A Schur complement for Rydberg atoms with blockade on a star with four arms

The bonds ⟨ij⟩ are 1–2, 1–3, 1–4, 1–5. Each atom is 0 or 1 (excited, at energy δ), and bonded atoms are never both excited. Each allowed flip has amplitude −g. Enclose the lowest eigenvalue E₀ for
  (a) g = 1; δ = −2
  (b) g = 1 on site 1 and 2 elsewhere; δ = −4
  (c) g = 3; δ = −4

Bounds, including intermediate ones, are rounded outwards (lower ones down, upper ones up). Percentages come from the rounded numbers as printed.

(a) No off-diagonal element is positive, so by Perron–Frobenius some ground state is nonnegative and has every symmetry. Up to the site permutations (2 3 4 5) and (2 3), the amplitudes (with their weights) are ψ₁ on 00000 (1), ψ₂ on 10000 (1), ψ₃ on 01000 (4), ψ₄ on 01100 (6), ψ₅ on 01110 (4), ψ₆ on 01111 (1). The weight w counts the configurations that share an amplitude. H is symmetric for the squared norm Σ wψ², and ⟨H⟩ = Σ wψ(Hψ)/Σ wψ². On the amplitudes, H acts as
  (Hψ)₁ = −ψ₂ − 4ψ₃
  (Hψ)₂ = −ψ₁ − 2ψ₂
  (Hψ)₃ = −ψ₁ − 2ψ₃ − 3ψ₄
  (Hψ)₄ = −2ψ₃ − 4ψ₄ − 2ψ₅
  (Hψ)₅ = −3ψ₄ − 6ψ₅ − ψ₆
  (Hψ)₆ = −4ψ₅ − 8ψ₆

Single out ψ₆, which has the lowest diagonal entry. Call its index a, and write Hₐₖ for the coefficient of ψₖ in (Hψ)ₐ. The block Q of the other amplitudes has no positive off-diagonal element. So for any positive vector u, it exceeds the diagonal matrix of the ratios dₖ = (Qu)ₖ/uₖ by a sum of squares. Eliminating those amplitudes then proves H ≥ E, if E is below every dₖ and Σₖ HₐₖHₖₐ/(dₖ − E) ≤ Hₐₐ − E. With u = (1, …, 1) the ratios are −5, −3, −6, −8, −9, and E = −10.66 passes:
  4/(−9 + 10.66) ≤ 2.4097 ≤ −8 + 10.66 = 2.66.

With u = (1, 1, 1, 2, 4) the ratios are −5, −3, −9, −9, −15/2, and E = −9.77 passes:
  4/(−15/2 + 9.77) ≤ 1.7622 ≤ −8 + 9.77 = 1.77.

For an upper bound, ψ = (1, 0, 2, 5, 12, 28) has Hψ = (−8, −1, −20, −48, −115, −272) and ⟨H⟩ = (−8 − 160 − 1440 − 5520 − 7616)/(1 + 16 + 150 + 576 + 784) ≤ −9.6555. Second-order perturbation theory, Hₐₐ − Σₖ HₐₖHₖₐ/(Hₖₖ − Hₐₐ), gives −8 − 2 = −10, provably too low.

Hence −9.77 ≤ E₀ ≤ −9.6555, a gap of 6.9% of the trial energy's depth below the best unsymmetrized configuration (at −8). Numerically (uncertified) E₀ ≈ −9.6569, so the lower bound has 99% of the slack.

(b) Now
  (Hψ)₁ = −ψ₂ − 8ψ₃
  (Hψ)₂ = −ψ₁ − 4ψ₂
  (Hψ)₃ = −2ψ₁ − 4ψ₃ − 6ψ₄
  (Hψ)₄ = −4ψ₃ − 8ψ₄ − 4ψ₅
  (Hψ)₅ = −6ψ₄ − 12ψ₅ − 2ψ₆
  (Hψ)₆ = −8ψ₅ − 16ψ₆

Single out ψ₆. With u = (1, …, 1) the ratios are −9, −5, −12, −16, −18, and E = −21.22 passes:
  16/(−18 + 21.22) ≤ 4.9690 ≤ −16 + 21.22 = 5.22.

With u = (1, 1, 1, 2, 4) the ratios are −9, −5, −18, −18, −15, and E = −19.54 passes:
  16/(−15 + 19.54) ≤ 3.5243 ≤ −16 + 19.54 = 3.54.

For an upper bound, ψ = (1, 0, 2, 5, 12, 28) has Hψ = (−16, −1, −40, −96, −230, −544) and ⟨H⟩ = (−16 − 320 − 2880 − 11040 − 15232)/(1 + 16 + 150 + 576 + 784) ≤ −19.3110. Second-order perturbation theory gives −16 − 4 = −20, provably too low.

Hence −19.54 ≤ E₀ ≤ −19.3110, a gap of 6.9% of the trial energy's depth below the best unsymmetrized configuration (at −16). Numerically E₀ ≈ −19.3137, so the lower bound has 99% of the slack.

(c) Now
  (Hψ)₁ = −3ψ₂ − 12ψ₃
  (Hψ)₂ = −3ψ₁ − 4ψ₂
  (Hψ)₃ = −3ψ₁ − 4ψ₃ − 9ψ₄
  (Hψ)₄ = −6ψ₃ − 8ψ₄ − 6ψ₅
  (Hψ)₅ = −9ψ₄ − 12ψ₅ − 3ψ₆
  (Hψ)₆ = −12ψ₅ − 16ψ₆

Single out ψ₆. With u = (1, …, 1) the ratios are −15, −7, −16, −20, −21, and E = −25.03 passes:
  36/(−21 + 25.03) ≤ 8.9331 ≤ −16 + 25.03 = 9.03.

With u = (2, 1, 2, 3, 5) the ratios are −27/2, −10, −41/2, −22, −87/5, and E = −22.75 passes:
  36/(−87/5 + 22.75) ≤ 6.7290 ≤ −16 + 22.75 = 6.75.

For an upper bound, ψ = (2, 0, 3, 6, 11, 20) has Hψ = (−36, −6, −72, −132, −246, −452) and ⟨H⟩ = (−72 − 864 − 4752 − 10824 − 9040)/(4 + 36 + 216 + 484 + 400) = −6388/285 ≤ −22.4140. Second-order perturbation theory gives −16 − 9 = −25, provably too low.

Hence −22.75 ≤ E₀ ≤ −22.4140, a gap of 5.2% of the trial energy's depth below the best unsymmetrized configuration (at −16). Numerically E₀ ≈ −22.4234, so the lower bound has 97% of the slack.